Frustrating spins 1 and 5/2 on a 6-site fragment of the face-centred cubic lattice

Sites 1, 4, 5, 6 have spin s = 1; sites 2, 3 have spin s = 5/2. H = Σ J Sᵢ·Sⱼ over 9 bonds:
J = 4 on 1–4, 4–5, 4–6
J = 1 on 1–2, 1–3, 2–6, 3–6
J = x on 2–4, 3–4
As x rises from 0, bound the first point x* at which the ground state's total spin changes.

Bounds are rounded outwards (lower ones down, upper ones up), and the intercepts and slopes of the states' lines are rounded up. Percentages come from the printed bounds.

Write H = A + xB. For x ≤ 0, Lieb–Mattis applies to the sublattices {1,5,6} and {2,3,4}, of spins 3×1 = 3 and 2×5/2 + 1 = 6, so S = 3. Let E be the lowest energy with S = 3, and F that of the other 9 sectors. Certified diagonalization (<0.1 s) gives, at x = 0:
S | multiplets | energy ≥ | slope ⟨B⟩ ≤
0 | 19 | −21.381 | 1.990
1 | 51 | −23.232 | 2.758
2 | 70 | −25.101 | 3.558
3 | 74 | −26.987 | 4.380
4 | 66 | −24.875 | 3.622
5 | 50 | −21.255 | 2.871
6 | 31 | −15.618 | 1.608
The 3 sectors left out have energy ≥ −8.269.

Split B into solvable pieces, with S(…) summing spins:
  S₄·S(2,3) ≥ −1×(5 + 1) = −6
So B ≥ −6. By Weyl, F ≥ −25.101 − 6x while E's state at x = 0 gives E ≤ −26.986 + 4.38x, so x* ≥ 1.885/10.38 ≥ 0.181.

E and F are concave, so they lie above their chords and below their states' lines ⟨A⟩ + x⟨B⟩. The spin holds while one of E's lines is under F's chords, and has changed once one of F's lines is under E's chords. A coarse scan first finds the spin changed at x = 1.5, so start there.
x = 1.5: E ≥ −22.156 with line −23.171 + 0.678x, and F ≥ −22.231 (S = 4) with line −20.758 − 0.981x.
  −26.986 + 4.38x minus F's chord is −1.885 at 0 and 1.815 at 1.5, so x* ≥ 1.5×1.885/3.7 ≥ 0.76.
  −20.758 − 0.981x minus E's chord is 6.229 at 0 and −0.0735 at 1.5, so x* ≤ 1.5×6.229/6.3025 ≤ 1.49.
x = 1: E ≥ −23.129 with line −26.083 + 2.955x, and F ≥ −22.272 (S = 4) with line −23.398 + 1.127x.
  [0, 1] is safe: at worst, at 1, −23.128 < −22.272.
  −23.171 + 0.678x minus F's chord is −0.221 at 1 and 0.077 at 1.5, so x* ≥ 1 + 0.5×0.221/0.298 ≥ 1.37.
  −20.758 − 0.981x minus E's chord is 1.39 at 1 and −0.0735 at 1.5, so x* ≤ 1 + 0.5×1.39/1.4635 ≤ 1.48.
x = 1.4: E ≥ −22.253 with line −24.011 + 1.257x, and F ≥ −22.154 (S = 4) with line −21.369 − 0.559x.
  [1, 1.4] is safe: at worst, at 1.4, −22.251 < −22.154.
  −24.011 + 1.257x minus F's chord is −0.0972 at 1.4 and 0.1055 at 1.5, so x* ≥ 1.4 + 0.1×0.0972/0.2027 ≥ 1.447.
  −20.758 − 0.981x minus E's chord is 0.1216 at 1.4 and −0.0735 at 1.5, so x* ≤ 1.4 + 0.1×0.1216/0.1951 ≤ 1.463.
x = 1.47: E ≥ −22.1785 with line −23.4369 + 0.8562x, and F ≥ −22.203 (S = 4) with line −20.9439 − 0.8564x.
  −23.4369 + 0.8562x minus F's chord is −0.08422 at 1.4 and 0.024714 at 1.47, so x* ≥ 1.4 + 0.07×0.08422/0.108934 ≥ 1.4541.
  −20.9439 − 0.8564x minus E's chord is 0.11014 at 1.4 and −0.024308 at 1.47, so x* ≤ 1.4 + 0.07×0.11014/0.134448 ≤ 1.4574.

So 1.4541 ≤ x* ≤ 1.4574. The width is 0.23% of the lower end, and Weyl's bound reached 12% of that end. To first order in x, S = 2 would cross at (−25.101 + 26.987)/(4.38 − 3.558) ≈ 2.29. Classical spins start to cant near 0.889. Further diagonalization finds a ground state with S = 4 at x = 1.47, 1.5, 2 and 3; S = 3 at x = 5 and 10.